Quantum Max Cut on a graph with 9 vertices and 12 edges

On 9 qubits, hᵢⱼ = (1 − SWAPᵢⱼ)/2 projects on a singlet. Bound the top eigenvalue λ of Σ hᵢⱼ over the 12 edges 1–2, 1–3, 2–3, 2–9, 3–4, 4–5, 4–7, 5–6, 6–7, 6–9, 7–8, 8–9.

Bounds are rounded outwards (lower ones down, upper ones up). Percentages come from the printed bounds, and the share of λ that the matching achieves is rounded down.

Any state's score bounds λ from below. A maximum cut, {1,3,5,7,9} | {2,4,6,8}, misses 1–3, and scores 11/2 as a product state. Singlets on the matching 2–9, 3–4, 5–6, 7–8 leave 1/4 on the other edges, and score 4 + 8/4 = 6.

From above, a star of d edges has Σh ≤ (d+1)/2, so the positive parts of 2⟨h⟩ − 1 form a fractional matching. Its dual, yᵢ + yⱼ ≥ 1 with y = 1/2 on every vertex, gives λ ≤ (12 + 4.5)/2 = 8.25.

Squares of Hermitian operators are nonnegative, and expand by h² = h and {hᵢⱼ, hᵢₖ} = (hᵢⱼ + hᵢₖ − hⱼₖ)/2. Images are under (2 3)(4 9)(5 8)(6 7).
  (4 − 2h₄₅ − 3h₅₆)² = 16 − 9h₄₅ − 12h₅₆ − 3h₄₆, weight 5, 2 images
  (10 − 3h₄₇ − 4h₆₇ − 7h₇₈)² = 100 − 34.5h₄₇ − 44h₆₇ − 66.5h₇₈ − 6h₄₆ − 10.5h₄₈ − 14h₆₈, weight 3, 2 images
  (6 − 4h₂₉ − 2h₆₉ − 3h₈₉)² = 36 − 22h₂₉ − 13h₆₉ − 18h₈₉ − 4h₂₆ − 6h₂₈ − 3h₆₈, weight 12, 2 images
  (3 − 2(h₁₂ + h₁₃ + h₂₃))² = 9 − 6(h₁₂ + h₁₃ + h₂₃), weight 44
The weighted sum is ≥ 0, with constant 2×5×16 + 2×3×100 + 2×12×36 + 44×9 = 2020. Dropping non-edges, each coefficient of −h should reach 264:
  1–2, 1–3: 44×6 = 264
  2–3: 44×6 = 264
  2–9, 3–4: 12×22 = 264
  4–5, 8–9: 5×9 + 12×18 = 261, short by 3 each
  4–7, 6–9: 3×34.5 + 12×13 = 259.5, short by 4.5 each
  5–6, 7–8: 5×12 + 3×66.5 = 259.5, short by 4.5 each
  6–7: 2×3×44 = 264
Since h ≤ 1, λ ≤ (2020 + 24)/264 < 7.7425.

Diagonalization certifies 7.27493 ≤ λ ≤ 7.27494. Measured from the lower end, the stars are 13% off and these squares 6.4%. At level k of a hierarchy, a semidefinite program finds the best sum of squares of degree-k polynomials in Paulis or swaps:
  Pauli level 1 (20 moments): λ ≤ 10.7866, 48% off
  swap level 1 (218 moments): λ ≤ 7.4510, 2.4% off
  Pauli level 2 (218 moments): λ ≤ 7.3623, 1.2% off
  swap level 1 plus products of two edges (591 moments, 0.5 s): λ ≤ 7.27501, 0.0011% off

Uncertified ⟨h⟩ at swap level 1 (in brackets, the top eigenstate), for one edge of each symmetry class: 0.50 (0.35) on 1–2, 0.49 (0.70) on 2–3, 0.69 (0.65) on 2–9, 0.67 (0.67) on 4–5, 0.58 (0.58) on 4–7, 0.74 (0.72) on 5–6, 0.62 (0.62) on 6–7. The relaxation puts 12.147 on the 36 pairs within {1…9}, where a total spin ≥ 1/2 allows (9 − 1)(9 + 3)/8 = 12. That constraint alone gives 7.4262, closing 14% of the gap.

Total spin 9/2 scores 0. For each lower total spin S, the top eigenvalue, and its bound from swap level 1 with ⟨hS²⟩ = S(S+1)⟨h⟩ imposed:
  S = 7/2, irrep [8,1], dimension 9 − 1 = 8: x/2 ≈ 2.719, where x⁴ − 13x³ + 58x² − 103x + 61 = 0; bound 2.726
  S = 5/2, irrep [7,2], dimension 36 − 9 = 27: 4.972; bound 5.096
  S = 3/2, irrep [6,3], dimension 84 − 36 = 48: 6.470; bound 6.644
  S = 1/2, irrep [5,4], dimension 126 − 84 = 42: 7.275; bound 7.423
Only S = 1/2 has a bound reaching λ.

By the printed squares alone, the matching achieves 6/7.7425 ≥ 77.4% of λ.